The transverse-field Ising model on an elongated square pyramid, at Γ = 3

With Pauli matrices on 9 sites, H = C − Γ Σ Xᵢ and C = Σ J ZᵢZⱼ over 16 bonds:
J = 2 on 1–2, 1–4, 1–5, 2–3, 2–6, 3–4, 3–7, 4–8
J = 1 on 1–9, 2–9, 3–9, 4–9, 5–6, 5–8, 6–7, 7–8
Bound the lowest energy E₀.

Bounds are rounded outwards (lower ones down, upper ones up), and the values g(b) are rounded down before they are summed. Errors come from the printed bounds.

C is least, −20, in 4 configurations, such as {2,4,5,7} down, which frustrates 1–9, 3–9. So −20 − 9×3 = −47 ≤ E₀ ≤ −27, the energy with every X = 1. Give each site half of its bonds' energy, of size at most ½Σ|J|. Xᵢ anticommutes with that, so E₀ ≥ −5×√(3² + 2²) − 4×√(3² + 3.5²) ≥ −36.467.

No off-diagonal element is positive, so E₀ ≥ min Hψ/ψ over configurations, for any ψ > 0 (Barta). Take ψ = r^(C/2) with r = 0.8675. If flipping site i raises C by 2bᵢ, then Hψ/ψ = Σ g(bᵢ) with g(b) = −b/2 − 3×0.8675ᵇ, which is at least −4.61 at b = 7, −3.974 at 5, −3.7 at 4, −3.459 at 3, −3.258 at 2, −3.103 at 1, −3 at 0, −2.959 at −1, −2.987 at −2, −3.096 at −3, −3.298 at −4, −3.607 at −5, −4.614 at −7. The worst configuration at each value of C:
C | configurations | down spins of the worst | Hψ/ψ
−20 | 4 | {2,4,5,7} | 2g(7) + 2g(5) + 4g(4) + g(0) ≥ −34.968
−12 | 16 | {2,4,5} | 2g(7) + g(5) + g(4) + 2g(2) + g(1) + g(0) + g(−4) ≥ −32.811
−10 | 16 | {1,2,4,5,7} | g(5) + 3g(4) + 2g(3) + g(2) + g(0) + g(−5) ≥ −31.857
−8 | 24 | {1,3,5,6} | g(7) + g(5) + g(3) + 2g(2) + g(1) + g(0) + 2g(−2) ≥ −30.636
−6 | 32 | {2,5,7} | g(7) + 3g(4) + 2g(1) + g(0) + g(−2) + g(−7) ≥ −32.517
−4 | 76 | {1,3} | 2g(7) + 2g(1) + 3g(0) + 2g(−4) ≥ −31.022
−2 | 80 | {1,2,4,5,6,7} | g(5) + g(4) + g(3) + 2g(2) + g(−1) + g(−2) + g(−4) + g(−5) ≥ −30.5
0 | 30 | {1…5,7} | 3g(4) + 2g(0) + 2g(−1) + 2g(−5) ≥ −30.232
2 | 80 | {2,5} | g(7) + g(4) + g(2) + g(1) + 2g(−2) + g(−3) + g(−4) + g(−7) ≥ −31.653
4 | 56 | {1…6} | g(4) + 2g(2) + 2g(−1) + 2g(−2) + 2g(−5) ≥ −29.322
6 | 32 | {1,2,3,5,6,7,8} | g(5) + g(2) + g(0) + 2g(−1) + 3g(−4) + g(−5) ≥ −29.651
8 | 30 | {5,7} | 2g(4) + 2g(0) + 2g(−3) + g(−4) + 2g(−7) ≥ −32.118
10 | 16 | {1} | g(7) + g(0) + g(−2) + 2g(−3) + 3g(−4) + g(−7) ≥ −31.297
12 | 8 | {5,6} | 2g(2) + 2g(−2) + 2g(−3) + g(−4) + 2g(−7) ≥ −31.208
16 | 10 | {5} | g(4) + 2g(−2) + g(−3) + 2g(−4) + 3g(−7) ≥ −33.208
24 | 2 | {} | 5g(−4) + 4g(−7) ≥ −34.946
So Barta's bound is E₀ ≥ −34.968.

The eigenvector certifies −31.21176 ≤ E₀ ≤ −31.21175. It has mean X ≈ 0.76, and weight ≈ 0.31 on the 4 minima of C. Optimized Barta and Rayleigh bounds, with sizes counted after symmetry, and errors from that upper end relative to the 4.21175 that it gains below −27:
  log ψ ∝ C (1 parameter): −34.960 (89%) and −30.808 (9.6%)
  a weight per bond (4 parameters): −34.343 (74%) and −30.867 (8.2%)
  + ZᵢZⱼ at distance 2 (8 parameters): −32.185 (23%) and −31.159 (1.3%)
  + all ZᵢZⱼ (9 parameters): −31.846 (15%) and −31.182 (0.71%)
  + any function of each bᵢ (15 parameters): −31.497 (6.8%) and −31.200 (0.28%)
Minimizing ⟨H⟩ subject only to ⟨O†O⟩ ≥ 0 needs no enumeration. It gives −31.766 (13%; 30 moments) with O spanned by 1 and single Paulis, −31.766 (13%; 61 moments) with bond ZZ too and −31.272 (1.4%; 343 moments, 0.3 s) with all bond strings.

The two simple lower bounds at other fields, each retuned, with wC shared out among the sites and the rest bounded by C's minimum:
Γ | w | anticommutation ≥ | r | Barta ≥ | E₀ ≤
0.25 | 0.15 | −21.28 | 0.602 | −20.44 | −20.30
1 | 0.55 | −25.12 | 0.747 | −22.98 | −21.84
10 | 1 | −93.37 | 0.9527 | −92.90 | −90.99